13 repelling beads joined by 14 springs

Classical beads a to m move in three dimensions. Each of the springs ab, ai, ak, bc, bd, be, ef, fg, fl, fm, gh, gj, hi, jk has the energy r²/2, and each of the 78 pairs of beads adds 1/r², r being their distance. Springs can cross. Enclose the lowest energy E₀.

Bounds are rounded outwards (lower ones down, upper ones up), the best c down, and energies in other dimensions up. Unless stated otherwise, gaps come from the printed bounds, and shares of the gap are rounded so that they add up.

For any w > 0, 1/r² ≥ m(w) − wr²/2 with m = √(2w), and equality at w = 2/r⁴. Giving each pair a weight w leaves Σ m(w) plus a quadratic form in the positions, with the matrix Ω = L − L(w), where L is the springs' graph Laplacian and L(w) that of the weights. So Ω ⪰ 0 proves E₀ ≥ Σ m(w).

Equal weights. The degrees are 3, 4, 1, 1, 2, 4, 3, 2, 2, 2, 2, 1, 1, and det(λ − L) = λ(λ − 1)³(λ − 3)(λ⁴ − 11λ³ + 38λ² − 43λ + 11)(λ⁴ − 11λ³ + 38λ² − 45λ + 13). Its lowest nonzero root, 0.3574, must cover the eigenvalue 13w of L(w), so w = 0.02749 (rounded down) and E₀ ≥ 18.28.

Paths. There are 14, 23, 25, 16 pairs at graph distances D = 1, 2, 3, 4. Try w = c/D⁴. By Cauchy–Schwarz a pair's r² is at most D times the sum of r² along a shortest path, so it loads each spring there by c/D³, shared equally among such paths. The loads, divided by c, are
ab fg: 1 + 5/8 + 9/27 + 6/64 = 2.0521
be ef: 1 + 4/8 + 8/27 + 8/64 = 1.9213
ai ak gh gj: 1 + 3/8 + (11/2)/27 + 2/64 = 1.61
bc bd fl fm: 1 + 3/8 + 3/27 + 5/64 = 1.5642
hi jk: 1 + 2/8 + (7/2)/27 + 4/64 = 1.4421
Loads up to 1 keep Ω ⪰ 0, so c ≈ 0.4873. The unrounded c gives m ≈ 0.9872, 0.2468, 0.1097, 0.0617 and E₀ ≥ 23.22. Testing Ω directly allows c = 0.6304, for 26.41.

Free weights. E is convex in the Gram matrix of the beads, so its minimum in 12 dimensions is easy to find, and its unrounded distances give the best w, here rounded down.
pairs | D | r | w | m | r in 3D
ab fg | 1 | 1.558 | 0.339 | 0.8234 | 1.56
ai ak gh gj | 1 | 1.412 | 0.502 | 1.0020 | 1.41
bc bd fl fm | 1 | 1.371 | 0.565 | 1.0630 | 1.37
be ef | 1 | 1.514 | 0.38 | 0.8718 | 1.51
hi jk | 1 | 1.342 | 0.616 | 1.1100 | 1.34
ac ad gl gm | 2 | 2.507 | 0.0506 | 0.3181 | 2.52
ae eg | 2 | 2.338 | 0.0669 | 0.3658 | 2.34
ah aj gi gk | 2 | 2.326 | 0.0683 | 0.3696 | 2.33
bf | 2 | 2.913 | 0.0277 | 0.2354 | 2.92
bi bk fh fj | 2 | 2.623 | 0.0422 | 0.2905 | 2.63
cd lm | 2 | 1.967 | 0.133 | 0.5158 | 1.94
ce de el em | 2 | 2.450 | 0.0554 | 0.3329 | 2.45
hj ik | 2 | 2.107 | 0.101 | 0.4494 | 2.09
af bg | 3 | 3.137 | 0.0206 | 0.2030 | 3.14
ag | 3 | 2.544 | 0.0477 | 0.3089 | 2.55
bh bj fi fk | 3 | 3.285 | 0.0171 | 0.1849 | 3.29
bl bm cf df | 3 | 3.864 | 0.00897 | 0.1339 | 3.87
ci ck di dk hl hm jl jm | 3 | 3.532 | 0.0128 | 0.1600 | 3.25–3.83
eh ei ej ek | 3 | 2.961 | 0.026 | 0.2280 | 2.97
hk ij | 3 | 2.498 | 0.0513 | 0.3203 | 2.48
al am cg dg | 4 | 4.205 | 0.00639 | 0.1130 | 4.22
ch cj dh dj il im kl km | 4 | 4.299 | 0.00585 | 0.1082 | 4.08–4.55
cl cm dl dm | 4 | 4.692 | 0.00412 | 0.0908 | 4.50–4.90
Ω has the diagonal 1.271, 1.966, 0.135, 0.135, 0.781, 1.966, 1.271, 0.539, 0.539, 0.539, 0.539, 0.135, 0.135, and exact elimination finds only the positive pivots 1.27, 1.62, 0.03, 0.004, 0.258, 0.784, 0.997, 0.223, 0.003, 0.01, 0.0008, 0.001. So E₀ ≥ 28.515. Weights of 14 digits (0.02 s) give 28.539, and with the best of 150 descents in 3D,
28.539 ≤ E₀ ≤ 28.564.

Relative to the upper bound, the gap is 36% with equal weights, 19% with paths, 7.5% with the best c and 0.088% with free weights. The relaxed optimum spans 5 dimensions (numerically), with Σx² = 29.4, 19.7, 4.44, 1.94, 1.94 along its principal axes. The trial has Σx² = 29.5, 20.0, 8.14. Of the gap, from unrounded values, 0.5% is the quadratic form Ω, and the tangents lose 99.5%, led by the rows of ci (70.1%), ch (21.4%) and cl (5.5%). The best energies found in 1D (62.963) and in 2D (30.353) obey the same bound.